Finite-size gap criteria for a qutrit chain with a matrix-product ground state

On an infinite chain with the states |0⟩, |1⟩, |2⟩, Ω has amplitudes ⋯A(s₁)A(s₂)⋯, where
A(0) = [[1,1], [−1,1]]
A(1) = [[1,1], [1,1]]
A(2) = [[0,1], [0,1]]
In H = Σhᵢ, each h projects 2 adjacent sites on the kernel of their density matrix in Ω. Bound the bulk gap Δ.

All bounds are rounded outwards (lower ones down, upper ones up). The percentage width comes from the printed bounds, as does the percentage after “at least”, which is rounded down.

The entries of A(s₁)A(s₂) give the 2-site states that occur in Ω:
(1,1): 2|01⟩ + 2|11⟩ − |20⟩ + |21⟩
(1,2): 2|00⟩ + 2|01⟩ + 2|02⟩ + 2|10⟩ + 2|11⟩ + 2|12⟩ + |20⟩ + |21⟩ + |22⟩
(2,1): −2|00⟩ + 2|11⟩ − |20⟩ + |21⟩
(2,2): 2|10⟩ + 2|11⟩ + 2|12⟩ + |20⟩ + |21⟩ + |22⟩
They span 4 of 9 dimensions. Products of length 2 span all 2×2 matrices and 3 sites have exactly 4 zero-energy states. So on any longer stretch those differ only by their end indices, and Ω is the infinite chain's only one. The range of h is the orthogonal complement, spanned by these orthogonal vectors (squared norms in brackets):
φ₁ = |10⟩ − |12⟩ (2)
φ₂ = |00⟩ − |01⟩ − |20⟩ + |21⟩ (4)
φ₃ = |20⟩ + |21⟩ − 2|22⟩ (6)
φ₄ = |00⟩ − |01⟩ − |10⟩ + 2|11⟩ − |12⟩ + |20⟩ − |21⟩ (10)
φ₅ = 3|00⟩ − 3|01⟩ + 12|10⟩ + 6|11⟩ + 12|12⟩ − 17|20⟩ − 23|21⟩ − 20|22⟩ (1560)

H² is H plus anticommutators, and only those of overlapping terms can be negative. Projectors obey {h₁,h₂} ≥ −c(h₁ + h₂), where c² is the largest eigenvalue x < 1 of h₁h₂. Its distinct blocks with such an x above 0:
On the 27 states connected to |000⟩ h₁ and h₂ have ranks 15 and 15; x = 0.763
So c ≤ 0.874: H² ≥ (1 − 2c)H has coefficient −0.748 and fails.

Finite-size criteria. Let εₘ be the least nonzero level of m consecutive terms. Here ε₅ ≥ 0.0911, so for weights wⱼ the translates of (Σwⱼhⱼ)² sum to at least ε₅(Σwⱼ)²H/5, by Cauchy–Schwarz. That sum counts the products of terms n apart with weight qₙ = Σwⱼwⱼ₊ₙ. Compared with q₁H², it lacks only products of commuting terms, which are ≥ 0, and h² = h bounds its excess.
Knabe's flat weights: w = (1, 1, 1, 1, 1), q = (5, 4, 3, 2, 1), so 4H² + H ≥ (5²/5)·0.0911H, which is empty unless ε₅ > 1/5.
Gosset and Mozgunov's j(m + 1 − j): w = (5, 8, 9, 8, 5), q = (259, 224, 154, 80, 25), so 224H² + 35H ≥ (35²/5)·0.0911H, which is empty unless ε₅ > 1/7.

The transfer map E(X) = ΣA(s)XA(s)ᵀ is [[2,2,2,3], [0,2,0,3], [0,0,2,3], [2,0,0,3]] on X₁₁,X₁₂,X₂₁,X₂₂. From (x − 2)(x − 6)(x² − x + 4) = 0 its top eigenvalue is λ = 6, with left eigenvector L = [[2,1], [1,4]] and right R = [[6,3], [3,4]]. The next in modulus is 2, so the correlation length is 0.910.

Upper bound. Superpose, with phases zˣ = e^(ikx), the states in which site x has B in place of A, where B(0) = 4e₂₁, B(1) = 0, B(2) = e₁₁ + e₂₁ in matrix units eᵢⱼ. A term of H feels only the copies with B under it, and each φ with N ≠ 0 contributes:
φ | N = ⟨φ|BA + zAB⟩ | tr(N†LNR)/‖φ‖²
φ₁ | 2ze₁₁ + 2ze₂₁ | 96
φ₃ | (2+2z)e₁₁ + (2+2z)e₂₁ | 64 + 64 cos k
φ₄ | 2ze₁₁ + 2ze₂₁ | 96/5
φ₅ | (−40−4z)e₁₁ − 60e₁₂ + (−40−4z)e₂₁ − 60e₂₂ | 12832/65 + (224/13) cos k
The sum 4896/13 + (1056/13) cos k, over λ²tr(LR) = 1224, is the energy per site: 248/663 at k = 0. Less their component 1/17 along Ω, copies 0,1,2,3 sites apart overlap by 611/289, 745/867, 229/2601, −95/7803, and the Fourier sum of all overlaps is the squared norm per site, 4.035. So Δ ≤ 0.0928. The single mode Σₓe^(ikx)(Oₓ − ⟨O⟩)Ω with O = |0⟩⟨1| and k = 0 gives 0.454. Optimizing B on 1, 2, 3, 4, 5 sites (8, 24, 72, 216, 648 parameters, 2 s) gives Δ ≤ 0.0920, 0.0879, 0.08765, 0.08763, 0.08763 at k = 0.

The lower bounds from each length follow, but no length makes a finite-size criterion positive. A semidefinite program also finds a γ for which H² − γH splits into positive m-term pieces and positive distant products, so Δ ≥ γ.
m | largest matrix | εₘ ≥ | unknowns in the program | γ | seconds
2 | 27 | 0.1266 | 15 | fails (≈ −0.11) | <0.01
3 | 81 | 0.1142 | 276 | 0.0757 | 0.1
4 | 243 | 0.0982 | 3003 | 0.08677 | 8
5 | 729 | 0.0911 | – | not run | 0.4

So 0.08677 ≤ Δ ≤ 0.08763, a width of 0.98% of the upper bound. The level ε₅ exceeds Δ by at least 3.9%.

Multiplying A(0) by t and rebuilding h gives these brackets, from γ on 3 terms and B on 4 sites:
t | correlation length | Δ
1/3 | 0.319 | 0.545 to 0.546
1/2 | 0.427 | 0.352 to 0.353
1 | 0.910 | 0.0757 to 0.0877
2 | 3.24 | 0 to 0.00663
3 | 7.25 | 0 to 0.000568